Moment hierarchy for the mixed-field Ising antiferromagnet on the pendant-spin quartz net, J = (1, 1), g = 2.5, h = 0.6

Spins 1/2 with Pauli matrices X, Y, Z sit on the infinite quartz net with one extra site hanging from every site. Its 3D cell has six sites (A1 to A3, B1 to B3), and A2(−1,−1,0) is A2 shifted by (−1,−1,0) cells. Each cell's nine bonds form two symmetry classes:
class 1, J₁ = 1: A1–A2, A1–A2(−1,−1,0), A1–A3(0,0,1), A1–A3(0,−1,1), A2–A3, A2–A3(1,0,0) (making a connected net)
class 2, J₂ = 1: A1–B1, A2–B2, A3–B3 (to the pendant sites, making dimers)
H = Σ J ZᵢZⱼ − h Σ Xᵢ − g Σ Zᵢ counts each bond once, with g = 2.5 and h = 0.6. Bound the ground-state energy per site, e.

Bounds and proved ranges are rounded outwards (lower ends down, upper ends up), and a tiny safety margin can shift even round values. Gaps and percentages come from the printed numbers.

Let z₁, z₂ be the means of ⟨ZZ⟩ over each class, x(A), x(B) those of ⟨X⟩ over each letter's sites and m(A), m(B) those of ⟨Z⟩ over each letter's sites. Then e = z₁ + 0.5 z₂ − 0.3 x(A) − 0.3 x(B) − 1.25 m(A) − 1.25 m(B). Squares give a first bound. Products are symmetrized, so that anticommuting strings cancel, and a string outside H is bounded by ±1.
Call A1 site 0 and A2, A3(0,0,1), A2(−1,−1,0), A3(0,−1,1), B1 sites 1 to 5, with T₁ = Z₀Z₁+Z₀Z₂+Z₀Z₃+Z₀Z₄, T₂ = Z₀Z₅, T₃ = X₀ and T₄ = Z₀. For V = −2.67 − 0.64 T₁ + 0.77 T₃ + T₄,
  0 ≤ V² = 7.1289 + 3.4176 T₁ − 4.1118 T₃ − 5.34 T₄ + 0.4096 T₁² − 0.9856 T₁T₃ − 1.28 T₁T₄ + 0.5929 T₃² + 1.54 T₃T₄ + T₄².
On average T₁ = 4z₁, T₃ = x(A), T₄ = m(A), T₁² ≤ 16, T₁T₃ = 0, T₁T₄ = 4m(A), T₃² = 1, T₃T₄ = 0 and T₄² = 1, so 13.6704 z₁ − 4.1118 x(A) − 10.46 m(A) ≥ −15.2754.
Call B1 site 0 and A1 site 1, with T₁ = Z₀Z₁, T₂ = X₀ and T₃ = Z₀. For V = −1.03 − 0.4 T₁ + 0.24 T₂ + T₃,
  0 ≤ V² = 1.0609 + 0.824 T₁ − 0.4944 T₂ − 2.06 T₃ + 0.16 T₁² − 0.192 T₁T₂ − 0.8 T₁T₃ + 0.0576 T₂² + 0.48 T₂T₃ + T₃².
On average T₁ = z₂, T₂ = x(B), T₃ = m(B), T₁² = 1, T₁T₂ = 0, T₁T₃ = m(A), T₂² = 1, T₂T₃ = 0 and T₃² = 1, so 0.824 z₂ − 0.4944 x(B) − 0.8 m(A) − 2.06 m(B) ≥ −2.2785.
Multiplying by 0.07309 and 0.6068 and adding gives e ≥ −2.49908 + R, with the remainder R = 0.00084 z₁ − 0.000004 z₂ + 0.00054 x(A) + 0.000002 x(B) − 0.00004 m(A) + 0.000008 m(B) (rounded away from zero). Since z₁ ≥ −1, z₂ ≤ 1, x(A) ≥ −1, x(B) ≥ −1, m(A) ≤ 1 and m(B) ≥ −1, R ≥ −0.00144. So e ≥ −2.5006.

Any state bounds e from above. These repeat a unit along the given cell vectors, perhaps with commuting or disjoint gates on top, so that interval arithmetic can evaluate them on the infinite lattice.
optimized unit | repeated by | e ≤
twelve unentangled spins | (1,0,0) (0,1,0) (0,0,2) | −2.3177
twelve spins with 18 commuting gates exp(−iθSᶻSᶻ), one a bond, in local axes | (1,0,0) (0,1,0) (0,0,2) | −2.3178
one 12-site cluster | (1,0,0) (0,1,0) (0,0,2) | −2.3178
one 16-site and one 8-site cluster joined by three 4-site gates | (1,2,0) (1,1,−2) (1,0,0) | −2.3178

The matrix ⟨P†Q⟩ over any list of operators is positive semidefinite in every state. A ground state averaged over symmetries keeps its energy, so entries can be equated under translations and 12 point operations, and many vanish or coincide by spin symmetries and time reversal. Optimizing over the remaining entries, or moments, is a semidefinite program, whose dual certificate is verified in interval arithmetic. Lists are centred on A1 and B1, with 1 included, and reach is the sum of an operator's sites' distances from the centre, in bonds. For example, with A1, A2, B1, A3(0,0,1) as sites 0 to 3, the matrix's real part includes
P \ Q | Z₀ | Z₁ | Z₂ | Z₃ | iY₀
Z₀ | 1 | z₁ | z₂ | z₁ | x(A)
Z₁ | z₁ | 1 | ⟨Z₁Z₂⟩ | ⟨Z₁Z₃⟩ | 0
Z₂ | z₂ | ⟨Z₁Z₂⟩ | 1 | ⟨Z₁Z₂⟩ | 0
Z₃ | z₁ | ⟨Z₁Z₃⟩ | ⟨Z₁Z₂⟩ | 1 | 0
iY₀ | x(A) | 0 | 0 | 0 | 1

rung | operators added (how many at each centre) | moments | e ≥ | relative gap to −2.3178 | seconds
1 | X, Y, Z to reach 1 (18+6); H's own bond strings to reach 1 (5+1) | 39 | −2.3251 | 0.31% | <0.1
2 | X, Y, Z to reach 2 (66+18); H's own bond strings to reach 5 (69+21) | 634 | −2.3214 | 0.16% | 0.5
3 | other Pauli strings on bonds to reach 1 (40+8) | 1112 | −2.3181 | 0.013% | 1
4 | H's own bond strings to reach 7 (183+69); other Pauli strings on bonds to reach 3 (168+40) | 4232 | −2.3180 | 0.0086% | 30

Starting from rung 3's −2.3181, each group of operators is either dropped or extended by one shell, and the extensions' gains were used to choose rung 4:
operators | e ≥ if dropped | next reach (how many) | moments | e ≥ if extended
X, Y, Z | −2.3189 | 3 (192+66) | 2227 | −2.3181
H's own bond strings | −2.3184 | 7 (183+69) | 2053 | −2.3181
other Pauli strings on bonds | −2.3214 | 3 (168+40) | 3080 | −2.3180

Rung 4 raises the −2.5006 worked out above to −2.3180, with a separate certificate that isn't printed. So −2.3180 ≤ e ≤ −2.3178. Minimizing and maximizing a mean under rung 3 and e ≤ −2.3178 bounds it too.
symmetry-averaged mean | rung 4, uncertified | best trial state | proved range
z₁ | −0.965 | −0.965 | −0.972 to −0.956
z₂ | −0.017 | −0.017 | −0.026 to −0.008
x(A) | 0.175 | 0.174 | not run
x(B) | 0.271 | 0.271 | not run
m(A) | 0.011 | 0.011 | not run
m(B) | 0.957 | 0.957 | 0.949 to 0.965
ZZ on A1–A3 (2 steps) | 0.965 | not run | 0.956 to 0.972
ZZ on A1–B2 (2 steps) | 0.039 | not run | 0.031 to 0.048
ZZ on A1–A2(−1,0,0) (3 steps) | −0.965 | not run | −0.972 to −0.955
ZZ on A1–A1(0,0,1) (3 steps) | −0.965 | not run | not run
ZZ on A1–A1(1,0,0) (4 steps) | 0.965 | not run | not run

At other values of h, rung 3 and a state with commuting gates, its repeating unit and angles chosen afresh for each row, give these bounds, beside some of the rung's uncertified means:
h | e ≥ | e ≤ | relative gap | x(A) | x(B) | ZZ on A1–A3
0 | −2.2501 | −2.2499 | 0.0089% | 0.00 | 0.00 | 1.00
0.2 | −2.2577 | −2.2576 | 0.0044% | 0.06 | 0.09 | 1.00
0.4 | −2.2805 | −2.2804 | 0.0044% | 0.12 | 0.19 | 0.98
0.8 | −2.3700 | −2.3691 | 0.038% | 0.24 | 0.35 | 0.94
1 | −2.4354 | −2.4335 | 0.078% | 0.30 | 0.42 | 0.90
1.4 | −2.6034 | −2.5985 | 0.19% | 0.42 | 0.53 | 0.81